Sobolev-type inequalities for a three-term power-law potential in three dimensions

(a) A particle in three dimensions has H = −∇² + V with V = 2r³ + 4r − 4/r (ħ²/2m = 1). E₀ is its lowest energy with angular momentum ℓ = 1. Bound E₀ from below by integrals over the classically allowed region.
(b) As in (a), with V = 2r³ + 4r − 10/r.
(c) As in (a), with V = 2r³ + 4r − 16/r.

Bounds are rounded outwards (lower ones down, upper ones up), and integrals are rounded up. Gaps and percentages come from the rounded numbers as printed.

(a) Writing ψ = rYf(r), with Y a spherical harmonic, makes f a radial function in 5 dimensions, with ∇²f = f″ + 4f′/r and weight r⁴.

On the line, a well −v binds with energy at most κ², where κ^(2p − 1) = Cₚ∫vᵖ, C₁ = 1/2, C₂ = 3/16 and C₃ = 5/36 (Keller's sharp form of Sobolev's inequality). In the variable ln r, H ≥ μ says that the well r²(μ − V) binds with κ ≤ 3/2. V increases, so for μ = V(R) it is enough that Cₚ∫r^(2p − 1)(μ − V)ᵖ dr over (0, R) is at most (3/2)^(2p − 1).

With r = Rs, μ − V = a(1 − s³) + b(1 − s) + k(1/s − 1), where a = 2R³, b = 4R and k = 4/R. Let Iₚ = ∫r^(2p − 1)(μ − V)ᵖ over (0, R).

I₁ = R²(3a/10 + b/6 + k/2) = 3R⁵/5 + 2R³/3 + 2R. At R = 0.95, with each term rounded up, that is at most 0.465 + 0.572 + 1.9 = 2.937, within the allowed 3, so E₀ ≥ 2·0.95³ + 4·0.95 − 4/0.95 = 99121/76000 > 1.304.

I₂ = R⁴(9a²/140 + 9ab/140 + 5ak/42 + b²/60 + bk/15 + k²/12) = 9R¹⁰/35 + 18R⁸/35 + 128R⁶/105 + 16R⁴/15 + 4R²/3. At R = 1.28, with each term rounded up, that is at most 3.04 + 3.71 + 5.37 + 2.87 + 2.19 = 17.18, within the allowed 18, so E₀ ≥ 2·1.28³ + 4·1.28 − 4/1.28 > 6.189.

I₃ = R⁶(a³/60 + 131a²b/5460 + 13a²k/330 + 109ab²/9240 + 17abk/420 + 4ak²/105 + b³/504 + 3b²k/280 + 3bk²/140 + k³/60) = 2R¹⁵/15 + 524R¹³/1365 + 388R¹¹/385 + 64R⁹/45 + 40R⁷/21 + 48R⁵/35 + 16R³/15. At R = 1.26, with each term rounded up, that is at most 4.28 + 7.75 + 12.81 + 11.39 + 9.61 + 4.36 + 2.14 = 52.34, within the allowed 2187/40, so E₀ ≥ 2·1.26³ + 4·1.26 − 4/1.26 > 5.866.

Upper bound. The mean energy of any trial state is at least E₀. The state f = e^(−a²r²/2) has ⟨rⁿ⁺²⟩/⟨rⁿ⟩ = (n + 5)/(2a²) and ⟨r⟩ = 8/(3√π·a), and kinetic energy 5a²/2. So ⟨H⟩ = 5a²/2 + 16/(√π·a³) + 32/(3√π·a) − 16a/(3√π), which has a minimum near a = 1.69, and a = 5/3 gives E₀ ≤ 125/18 + 432/(125√π) + 32/(5√π) − 80/(9√π) < 7.491.

So 6.189 ≤ E₀ ≤ 7.491, a gap of 18% of the kinetic energy (7.22). Numerically (uncertified) E₀ ≈ 7.4268. On the same scale the lower bounds 1.304, 6.189 and 5.866 miss it by 85%, 17% and 22%, and the upper by 0.89%.

(b) With r = Rs, μ − V = a(1 − s³) + b(1 − s) + k(1/s − 1), where a = 2R³, b = 4R and k = 10/R.

I₁ = R²(3a/10 + b/6 + k/2) = 3R⁵/5 + 2R³/3 + 5R. At R = 0.55, with each term rounded up, that is at most 0.031 + 0.111 + 2.75 = 2.892, within the allowed 3, so E₀ ≥ 2·0.55³ + 4·0.55 − 10/0.55 > −15.65.

I₂ = R⁴(9a²/140 + 9ab/140 + 5ak/42 + b²/60 + bk/15 + k²/12) = 9R¹⁰/35 + 18R⁸/35 + 278R⁶/105 + 8R⁴/3 + 25R²/3. At R = 1.06, with each term rounded up, that is at most 0.47 + 0.82 + 3.76 + 3.37 + 9.37 = 17.79, within the allowed 18, so E₀ ≥ 2·1.06³ + 4·1.06 − 10/1.06 > −2.82.

I₃ = R⁶(a³/60 + 131a²b/5460 + 13a²k/330 + 109ab²/9240 + 17abk/420 + 4ak²/105 + b³/504 + 3b²k/280 + 3bk²/140 + k³/60) = 2R¹⁵/15 + 524R¹³/1365 + 752R¹¹/385 + 212R⁹/63 + 28R⁷/3 + 60R⁵/7 + 50R³/3. At R = 1.05, with each term rounded up, that is at most 0.28 + 0.73 + 3.35 + 5.23 + 13.14 + 10.94 + 19.3 = 52.97, within the allowed 2187/40, so E₀ ≥ 2·1.05³ + 4·1.05 − 10/1.05 > −3.01.

Upper bound. The state f = e^(−ar) has ⟨rⁿ⁺¹⟩/⟨rⁿ⟩ = (n + 5)/(2a), and kinetic energy a². So ⟨H⟩ = a² + 105/(2a³) + 10/a − 5a, which has a minimum near a = 3.46, and a = 7/2 gives E₀ ≤ 49/4 + 60/49 + 20/7 − 35/2 = −229/196 < −1.16.

A more flexible state does better. Take f = (1 + 9r/2)φ with φ = e^(−9r/2), so that f′/φ = −81r/4. Averaging over the normalized φ², ⟨rⁿ⁺¹⟩/⟨rⁿ⟩ = (n + 5)/9, so ⟨1/r⟩ = 9/4, ⟨r⟩ = 5/9, ⟨r²⟩ = 10/27, ⟨r³⟩ = 70/243, ⟨r⁴⟩ = 560/2187 and ⟨r⁵⟩ = 560/2187. Then
  norm = ⟨81r²/4 + 9r + 1⟩ = 15/2 + 5 + 1 = 27/2
  kinetic = ⟨6561r²/16⟩ = 1215/8
  potential = ⟨81r⁵/2 + 18r⁴ + 83r³ + 36r² − 397r/2 − 90 − 10/r⟩ = 280/27 + 1120/243 + 5810/243 + 40/3 − 1985/18 − 90 − 45/2 = −1535/9
and E₀ ≤ (1215/8 − 1535/9)/(27/2) = −1345/972 < −1.38.

So −2.82 ≤ E₀ ≤ −1.38, a gap of 13% of the kinetic energy (11.4). Numerically (uncertified) E₀ ≈ −1.436. On the same scale the lower bounds −15.65, −2.82 and −3.01 miss it by 125%, 12% and 14%, and the upper bounds −1.16 and −1.38 by 2.4% and 0.49%.

(c) With r = Rs, μ − V = a(1 − s³) + b(1 − s) + k(1/s − 1), where a = 2R³, b = 4R and k = 16/R.

I₁ = R²(3a/10 + b/6 + k/2) = 3R⁵/5 + 2R³/3 + 8R. At R = 0.35, with each term rounded up, that is at most 0.004 + 0.029 + 2.8 = 2.833, within the allowed 3, so E₀ ≥ 2·0.35³ + 4·0.35 − 16/0.35 > −44.23.

I₂ = R⁴(9a²/140 + 9ab/140 + 5ak/42 + b²/60 + bk/15 + k²/12) = 9R¹⁰/35 + 18R⁸/35 + 428R⁶/105 + 64R⁴/15 + 64R²/3. At R = 0.82, with each term rounded up, that is at most 0.04 + 0.11 + 1.24 + 1.93 + 14.35 = 17.67, within the allowed 18, so E₀ ≥ 2·0.82³ + 4·0.82 − 16/0.82 > −15.13.

I₃ = R⁶(a³/60 + 131a²b/5460 + 13a²k/330 + 109ab²/9240 + 17abk/420 + 4ak²/105 + b³/504 + 3b²k/280 + 3bk²/140 + k³/60) = 2R¹⁵/15 + 524R¹³/1365 + 1116R¹¹/385 + 1672R⁹/315 + 2336R⁷/105 + 768R⁵/35 + 1024R³/15. At R = 0.82, with each term rounded up, that is at most 0.01 + 0.03 + 0.33 + 0.89 + 5.55 + 8.14 + 37.65 = 52.6, within the allowed 2187/40, so E₀ ≥ 2·0.82³ + 4·0.82 − 16/0.82 > −15.13.

Upper bound. The state f = e^(−ar) has ⟨rⁿ⁺¹⟩/⟨rⁿ⟩ = (n + 5)/(2a), and kinetic energy a². So ⟨H⟩ = a² + 105/(2a³) + 10/a − 8a, which has a minimum near a = 4.45, and a = 9/2 gives E₀ ≤ 81/4 + 140/243 + 20/9 − 36 = −12589/972 < −12.95.

So −15.13 ≤ E₀ ≤ −12.95, a gap of 11% of the kinetic energy (19.6). Numerically (uncertified) E₀ ≈ −13.021. On the same scale the lower bounds −44.23, −15.13 and −15.13 miss it by 159%, 11% and 11%, and the upper by 0.36%.